Tangent bounds for a 2D quantum dot with 8 spin-polarized electrons at coupling 8

In the 2D continuum and in oscillator units, 8 spin-polarized electrons have H = Σ (pᵢ² + rᵢ²)/2 + Σ 8/rᵢⱼ, with 28 pairs. Bound the lowest energy E.

Final and intermediate bounds are rounded outwards (lower ones down, upper ones up), with their coefficients rounded in the safe direction. Gaps come from the printed bounds.

1. No repulsion. The shells hold 1, 2, 3, 2, with 14 quanta in all, so E ≥ 14 + 8 = 22.

2. One tangent. 1/r is convex in r², so 1/r ≥ 3/(2d) − r²/(2d³) for any d > 0, which leaves a solvable oscillator. The sum of rᵢⱼ² is the particle number times the sum of squared distances from the centre of mass, so only the relative modes soften, to a frequency Ω. Here Ω² = 1 − 64/d³ and the constant is 336/d. Filling shells, the relative modes give at least 21Ω. At and near the optimized d:
d = 4.17: Ω = √(1 − 64/4.17³) ≥ 0.3426 and E ≥ 1 + 21·0.3426 + 336/4.17 ≥ 88.77
d = 5.2: Ω = √(1 − 64/5.2³) ≥ 0.7381 and E ≥ 1 + 21·0.7381 + 336/5.2 ≥ 81.11

3. A determinant. Fill the unit oscillator's orbitals, labelled by right and left circular quanta: (0,0) (1,0) (0,1) (2,0) (1,1) (0,2) (3,0) (0,3) for all spins parallel. The pair distribution follows from the form factors ⟨a|e^(ik·r)|b⟩, quoted without e^(−x/2), where x = k²/2. Each mode contributes the Laguerre polynomial Lₙ(y) on the diagonal, and the squared modulus (m!/n!)y^(n−m)[Lₘ^(n−m)(y)]² between m < n quanta, with y = x/2.
The diagonal form factors sum to 8 − 7x + 5x²/4 − x³/24, whose square is 64 − 112x + 69x² − 109x³/6 + 103x⁴/48 − 5x⁵/48 + x⁶/576.
Exchange removes the sum of all squared moduli, 8 + 11x²/2 − x³ + 23x⁴/96 + x⁵/96 + x⁶/576.
Halving the rest, Σ⟨e^(ik·rᵢⱼ)⟩ = (28 − 56x + 127x²/4 − 103x³/12 + 61x⁴/64 − 11x⁵/192)e^(−x). By Fourier transformation, xʲe^(−x) adds to ⟨rˢ⟩ the Gaussian's value times (−s/2)(1 − s/2)…(j − 1 − s/2).
In Σ⟨1/rᵢⱼ⟩ the powers of x count as 1, 1/2, 3/4, 15/8, … times √(π/2), which gives (28 − 28 + 381/16 − 515/32 + 6405/1024 − 3465/2048)·√(π/2) ≤ 15.393.
No particle can lose a quantum, so the centre of mass is in its ground state, and the relative motion has the oscillator energy 14 + 7 = 21, half of it kinetic.

4. The upper bound. Stretching only the relative coordinates by t gives ⟨H⟩ ≤ 1 + 21/(2t²) + 21t²/2 + 123.15/t. At t = 1.86, E ≤ 106.58.

Result: 88.77 ≤ E ≤ 106.58. The gap is 21.1% of the trial energy's rise above step 1, 84.58. The trial state's pairs have an rms distance of 1.86·√(8·21/28) ≈ 4.56 and a mean 1/r of 0.296, where step 2's tangent at d = 4.17 credits them with 0.216.

The single tangent and the same determinant at other couplings, with gaps relative to the upper bound's rise above 22:
Coupling 1.6: 38.648 ≤ 1 + 21·√(1 − 12.8/2.9³) + 67.2/2.9 ≤ E ≤ 1 + (21/2)(1.25² + 1/1.25²) + 24.6288/1.25 ≤ 43.830, a gap of 23.7%
Coupling 4.8: 65.86 ≤ 1 + 21·√(1 − 38.4/3.64³) + 201.6/3.64 ≤ E ≤ 1 + (21/2)(1.6² + 1/1.6²) + 73.8864/1.6 ≤ 78.17, a gap of 21.9%
Coupling 12: 113.99 ≤ 1 + 21·√(1 − 96/4.7³) + 504/4.7 ≤ E ≤ 1 + (21/2)(2.1² + 1/2.1²) + 184.716/2.1 ≤ 137.65, a gap of 20.5%
Coupling 20: 157.83 ≤ 1 + 21·√(1 − 160/5.5³) + 840/5.5 ≤ E ≤ 1 + (21/2)(2.5² + 1/2.5²) + 307.86/2.5 ≤ 191.45, a gap of 19.8%
Coupling 40: 247.8 ≤ 1 + 21·√(1 − 320/6.9³) + 1680/6.9 ≤ E ≤ 1 + (21/2)(3.1² + 1/3.1²) + 615.72/3.1 ≤ 301.7, a gap of 19.3%

Second case. 8 spin-polarized electrons have H = Σ (pᵢ² + rᵢ²)/2 + Σ 1/rᵢⱼ, with 28 pairs.

1. No repulsion. As in the last case.

2. One tangent. Here Ω² = 1 − 8/d³ and the constant is 42/d. Filling shells, the relative modes give at least 21Ω. At and near the optimized d:
d = 2.5: Ω = √(1 − 8/2.5³) ≥ 0.6985 and E ≥ 1 + 21·0.6985 + 42/2.5 ≥ 32.468
d = 2.76: Ω = √(1 − 8/2.76³) ≥ 0.7870 and E ≥ 1 + 21·0.7870 + 42/2.76 ≥ 32.744
d = 3.5: Ω = √(1 − 8/3.5³) ≥ 0.9018 and E ≥ 1 + 21·0.9018 + 42/3.5 ≥ 31.937

3. A determinant. As in the last case.

4. The upper bound. Stretching only the relative coordinates by t gives ⟨H⟩ ≤ 1 + 21/(2t²) + 21t²/2 + 15.393/t. At t = 1.17, E ≤ 36.201.

Result: 32.744 ≤ E ≤ 36.201. The gap is 24.3% of the trial energy's rise above step 1, 14.201. The trial state's pairs have an rms distance of 1.17·√(8·21/28) ≈ 2.87 and a mean 1/r of 0.470, where step 2's tangent at d = 2.76 credits them with 0.348.

The single tangent and the same determinant at other couplings, with gaps relative to the upper bound's rise above 22:
Coupling 0.2: 24.2557 ≤ 1 + 21·√(1 − 1.6/2.5³) + 8.4/2.5 ≤ E ≤ 1 + (21/2)(1.036² + 1/1.036²) + 3.0786/1.036 ≤ 25.0242, a gap of 25.4%
Coupling 0.6: 28.599 ≤ 1 + 21·√(1 − 4.8/2.64³) + 25.2/2.64 ≤ E ≤ 1 + (21/2)(1.1² + 1/1.1²) + 9.2358/1.1 ≤ 30.779, a gap of 24.8%
Coupling 1.5: 37.691 ≤ 1 + 21·√(1 − 12/2.9³) + 63/2.9 ≤ E ≤ 1 + (21/2)(1.24² + 1/1.24²) + 23.0895/1.24 ≤ 42.595, a gap of 23.8%
Coupling 2.5: 46.935 ≤ 1 + 21·√(1 − 20/3.16³) + 105/3.16 ≤ E ≤ 1 + (21/2)(1.37² + 1/1.37²) + 38.4825/1.37 ≤ 54.392, a gap of 23.0%
Coupling 5: 67.38 ≤ 1 + 21·√(1 − 40/3.7³) + 210/3.7 ≤ E ≤ 1 + (21/2)(1.62² + 1/1.62²) + 76.965/1.62 ≤ 80.07, a gap of 21.9%